Ground state of 21 particles with the Yukawa repulsion exp(−2r)/r on a sphere under gravity

21 identical classical particles lie on the sphere ρ² + z² = 1, each with the energy U = 10(1 + z) (ρ is the distance from the z axis). Each of the 210 pairs adds v = exp(−2r)/r, with r the straight-line distance. Enclose the lowest energy E₀ over all configurations.

Bounds are rounded outwards (lower ones down, upper ones up). Gaps come from the printed bounds.

The tangent in r² at r = 1.45 gives v ≥ 0.11194 − 0.035195r² (rounded outwards). All points lie in a ball of squared radius 1, so Σ_pairs r² ≤ 441, while U ≥ 0, and E₀ ≥ 7.

The best of 600 numerical descents (point group Cs), with its particles grouped by place on the meridian, and with distances and energies from the unrounded positions:
particles | ρ | z | azimuths φ (°) | nearest r | ΣU | Σv within
10 | 0.82 to 0.89 | −0.58 to −0.46 | 0 35 70 109 147 180 213 251 290 325 | 0.44 to 0.47 | 49.455 | 8.460
8 | 0.48 to 0.61 | −0.88 to −0.8 | 0 47 91 136 180 224 269 313 | 0.41 to 0.43 | 14.305 | 10.749
3 | 0.237 | −0.972 | 0 115 245 | 0.4 | 0.855 | 3.234
Pairs between rows add 20.252 (1 with 2), 4.565 (1 with 3), 14.130 (2 with 3). The total, verified and rounded up, gives E₀ ≤ 126.005.

Let K(x, x′) = Σ_m K_m(s, s′) cos m(φ − φ′), s being the place on the meridian. If each K_m is a positive semidefinite form in a few functions of s, then Σ_ij K, with i = j included, is a sum of squares. Subtracting it and sharing the one-body terms among the pairs gives E₀ ≥ 210 min [v − 2K(x, x′) + W(x) + W(x′)] with W = [U − K(x, x)]/20. With functions adapted to the trial configuration above, a semidefinite program picks K at sampled positions, and the minimum is then bounded rigorously on small cells that cover all positions. Its dual, the relaxed optimum, is a pair distribution that no configuration need have. The table gives its (uncertified) particle count and mean z in zones cut midway between the rows above. Gaps are relative to 21a|v′(a)| = 38.2, with a = 0.432 the median nearest distance.
functions for m = 0, 1, … | relaxed optimum | lower bound | gap | seconds
5 3 1 | 6.78 at −0.56, 12.33 at −0.82, 1.89 at −0.95 | 102.0 | 63% | 5.6
6 4 3 2 | 12.05 at −0.61, 4.99 at −0.81, 3.96 at −0.96 | 113.8 | 32% | 7.2
8 6 5 4 3 2 1 | 9.68 at −0.53, 7.92 at −0.81, 3.4 at −0.96 | 123.13 | 7.5% | 8.8
11 9 8 7 6 5 4 2 2 | 9.61 at −0.51, 7.81 at −0.81, 3.58 at −0.96 | 125.414 | 1.5% | 24
13 12 11 10 9 8 7 6 5 4 3 2 | 9.87 at −0.51, 7.83 at −0.81, 3.3 at −0.97 | 125.703 | 0.79% | 35

Of the best kernel's gap of 0.302 (with shares from unrounded values), 11% is the trial's Σ_ij K, led by m = 2 (3%). Passing from sampled positions to whole cells loses 53%, and the rest is pairs above the minimum.

The number n of particles with z > cos(7π/8) ≈ −0.924 is 18 in the trial and 17.7 in the best kernel's relaxed optimum. Once n is fixed, pairs with two, one or no particles there can have separate minima. For n = 18 a new kernel gives 153 × 0.599148 + 54 × 0.59795 + 3 × 0.596525 ≥ 125.748. One more kernel is made for n = 0 to 17 together and one for n = 19 to 21 together (104 s in all), and each n takes the best bound from any kernel, the earlier ones included:
n | E, at least
0 to 12 | 126.017
13 | 125.961
14 | 125.904
15 | 125.848
16 | 125.792
17 | 125.736
18 | 125.748
19 | 125.779
20 | 125.869
21 | 125.940
Bounds above 126.005 rule out all but n = 13 to 21 for a ground state. In all, 125.736 ≤ E₀ ≤ 126.005, a gap of 0.70% against the tangent's 312%.